Casimir bounds for spins 1 on a 12-site fragment of the face-centred cubic lattice

All 12 sites have spin s = 1. H = Σ J Sᵢ·Sⱼ over 19 bonds:
J = 1 on the path 1–2–…–5, the path 8–9–…–12, 1–3, 2–4, 2–5, 3–5, 4–7, 5–8, 6–9, 8–10, 8–11, 9–11, 10–12
Bound E₀, the lowest of its 531,441 energies, by splitting H into solvable pieces.

Bounds are rounded outwards (lower ones down, upper ones up). Gaps, the slack and its shares come from the printed numbers.

If H is a sum of pieces, E₀ is at least the sum of their lowest eigenvalues. S(A) sums the spins on the sites A, so S(A)² = Σ s(s+1) + 2Σ Sᵢ·Sⱼ. Two such spins of sizes a and b, coupled to c (written a ⊗ b → c), have S(A)·S(B) = [c(c+1) − a(a+1) − b(b+1)]/2. Images are under the 8 symmetries generated by (10 11), (2 3) and (1 12)(2 10)(3 11)(4 9)(5 8)(6 7).

Minimizing each bond, E₀ ≥ −19×1×(1 + 1) = −38. That would need S₂·S(1,3,4,5) = −4×2 = −8, below its minimum −5.

A star is a site with some of its neighbours. A linear program shares the couplings among stars:
  0.5 S₂·S(1,3,4,5) ≥ −0.5×1×(4 + 1) = −2.5; likewise S₃·S(1,2,4,5), S₁₀·S(8,9,11,12) and S₁₁·S(8,9,10,12)
  0.5 S₄·S(2,5,7) ≥ −0.5×1×(3 + 1) = −2; likewise S₄·S(3,5,7), S₉·S(6,8,10) and S₉·S(6,8,11)
  0.5 S₅·S(2,3,8) ≥ −0.5×1×(3 + 1) = −2; likewise S₈·S(5,10,11)
  0.5 S₁·S(2,3) ≥ −0.5×1×(2 + 1) = −1.5; likewise S₁₂·S(10,11)
Pairs in several pieces get their full J: 2×0.5 = 1 on 1–2, 2–3, 2–4, 2–5, 4–5, 4–7, 5–8 (and pairs equivalent by symmetry). So E₀ ≥ −4×2.5 − 4×2 − 2×2 − 2×1.5 = −25. No weights do better: ⟨Sᵢ·Sⱼ⟩ = −1.5 on 1–2, 1–3, 2–3, 10–11, 10–12, 11–12; −1 on 2–4, 2–5, 3–4, 3–5, 4–5, 8–9, 8–10, 8–11, 9–10, 9–11; −2 on 4–7, 5–8, 6–9 obeys all such inequalities at this energy. But it makes S(2,3,4,5)² = 8 + 2×(−1.5 − 5×1) = −5, below its minimum 0.

Adding triangles and tetrahedra:
  0.5 S(2,3,4,5)² ≥ 0; likewise S(8,9,10,11)²
  S₁·S(2,3) ≥ −1×(2 + 1) = −3; likewise S₁₂·S(10,11)
  S₄·S₇ ≥ −1×(1 + 1) = −2; likewise S₆·S₉
  S₅·S₈ ≥ −1×(1 + 1) = −2
Subtract the squares' s(s+1) terms, 4×2 = 8. So E₀ ≥ −2×3 − 2×2 − 2 − 8 = −20. Bicliques such as S(2,3)·S(1,4,5) gain nothing.

S(A)², S(B)² and S(A)·S(B) commute, so mixed pieces are solvable too, bonded or not:
  0.75 S₄·S(2,3,5,7) + 0.125 S(2,3,5,7)² is least at 1 ⊗ 3 → 2: 0.75×(−4) + 0.125×12 = −1.5 [2 images]
  0.375 S₅·S(2,3,4,8) + 0.0625 S(2,3,4,8)² is least at 1 ⊗ 3 → 2: 0.375×(−4) + 0.0625×12 = −0.75 [2 images]
  −0.125 S₅·S(8,9,10,11) + 0.0625 S(8,9,10,11)² is least at 1 ⊗ 1 → 2: −0.125×1 + 0.0625×2 = 0 [2 images]
  0.25 S₅·S(2,3,8) ≥ −0.25×1×(3 + 1) = −1; likewise S₈·S(5,10,11)
  S₁·S(2,3) + 0.25 S(2,3)² is least at 1 ⊗ 2 → 1: (−3) + 0.25×6 = −1.5 [2 images]
  −0.25 S₅·S(4,7) + 0.125 S(4,7)² is least at 1 ⊗ 1 → 2: −0.25×1 + 0.125×2 = 0 [2 images]
  −0.25 S₂·S₇ ≥ −0.25×1×1 = −0.25; likewise S₃·S₇, S₆·S₁₀ and S₆·S₁₁
Pairs in several pieces get their full J: 0.5 + 0.25 + 2×0.125 = 1 on 2–3; 0.75 + 2×0.125 = 1 on 2–4; 0.375 + 2×0.25 + 0.125 = 1 on 2–5; 0.25 − 0.25 = 0 on 2–7, 5–7; 0.125 − 0.125 = 0 on 2–8, 4–8; 0.75 + 0.375 + 0.125 − 0.25 = 1 on 4–5; 0.75 + 0.25 = 1 on 4–7; 2×0.375 + 2×0.25 − 2×0.125 = 1 on 5–8 (and pairs equivalent by symmetry). Subtract the squares' s(s+1) terms, 3.5×2 = 7. So E₀ ≥ −2×1.5 − 2×0.75 − 2×1 − 2×1.5 − 4×0.25 − 7 = −17.5.

Any state's mean energy bounds E₀ from above. A collinear state with 2, 3, 7, 8, 9, 12 down frustrates 2–3, 4–5, 8–9, 10–11 and gives −15×1 + 4×1 = −11. In a coupled state Sᵢ acts as gᵢS(A) (projection theorem), with g = 1 at first. Joining A to B adds the energy K times the product S(A)·S(B), where K = Σ J gᵢgⱼ over the bonds between them:
  Align S(1,4) to 2: g = 1/2.
  Align S(2,3,7) to 3: g = 1/3, inner bonds 1×1 = 1.
  Align S(6,10,11) to 3: g = 1/3, inner bonds 1×1 = 1.
  Align S(9,12) to 2: g = 1/2.
  S(6,10,11) with S(9,12), 3 ⊗ 2 → 1: product (2 − 12 − 6)/2 = −8, K = 5×1×(1/3)×(1/2) = 5/6, energy −20/3; g scales by (12 − 8)/2 = 2 and −1.
  S(1,4) with S(2,3,7), 2 ⊗ 3 → 1: product (2 − 6 − 12)/2 = −8, K = 5×1×(1/3)×(1/2) = 5/6, energy −20/3; g scales by (6 − 8)/2 = −1 and 2.
  S(1,2,3,4,7) with S₈, 1 ⊗ 1 → 2: product (6 − 2 − 2)/2 = 1, K = 0, energy 0; g scales by 1/2 and 1/2.
  S(1,2,3,4,7,8) with S₅, 2 ⊗ 1 → 1: product (2 − 6 − 2)/2 = −3, K = 2×1×(1/3) + 1×(−1/4) + 1×(1/2) = 11/12, energy −2.75; g scales by (6 − 3)/2 = 3/2 and −1/2.
  S(1…5,7,8) with S(6,9,10,11,12), 1 ⊗ 1 → 0: product (0 − 2 − 2)/2 = −2, K = 1×(−1/2)×(3/4) + 2×1×(2/3)×(3/4) = 0.625, energy −1.25.
So E₀ ≤ 2×1 − 2×20/3 − 2.75 − 1.25 = −46/3, with S = 0.

method | certified E₀ | relative gap to −16.082
19 bonds | ≥ −38.000 | 136%
+ 90 stars | ≥ −25.000 | 55%
+ 12 triangles and tetrahedra | ≥ −20.000 | 24%
+ 12 bicliques | ≥ −20.000 | 24%
16 pieces as above | ≥ −17.500 | 8.8%
SDP, ⟨O†O⟩ ≥ 0 for O linear in the spins (26 moments, <0.1 s) | ≥ −22.001 | 37%
SDP, O quadratic (654 moments, 0.4 s) | ≥ −16.270 | 1.2%
collinear | ≤ −11.000 | 32%
coupled | ≤ −15.333 | 4.7%
matrix-product state (44 multiplets kept, S = 0, 0.8 s) | ≤ −16.082 | 0

Uncertified ⟨Sᵢ·Sⱼ⟩, averaged over images, in the matrix-product state (coupled state in brackets): −1.426 (−1.333) on 1–2, 1.000 (1.000) on 2–3, −1.034 (−1.333) on 2–4, −1.197 (−1.000) on 2–5, 0.566 (0.750) on 4–5, −1.635 (−1.333) on 4–7, −1.317 (−1.500) on 5–8. The last split's slack, −16.082 + 17.5 = 1.418, divides among its pieces by how far their means in that state (from unrounded correlations) exceed their minima:
piece | mean | minimum | share with images
−0.125 S₅·S(8,9,10,11) + 0.0625 S(8,9,10,11)² | 0.174 | 0 | 25%
S₁·S(2,3) + 0.25 S(2,3)² | −1.352 | −1.5 | 21%
−0.25 S₂·S₇ | −0.200 | −0.25 | 14%
−0.25 S₅·S(4,7) + 0.125 S(4,7)² | 0.083 | 0 | 12%
0.25 S₅·S(2,3,8) | −0.928 | −1 | 10%
0.375 S₅·S(2,3,4,8) + 0.0625 S(2,3,4,8)² | −0.684 | −0.75 | 9%
0.75 S₄·S(2,3,5,7) + 0.125 S(2,3,5,7)² | −1.435 | −1.5 | 9%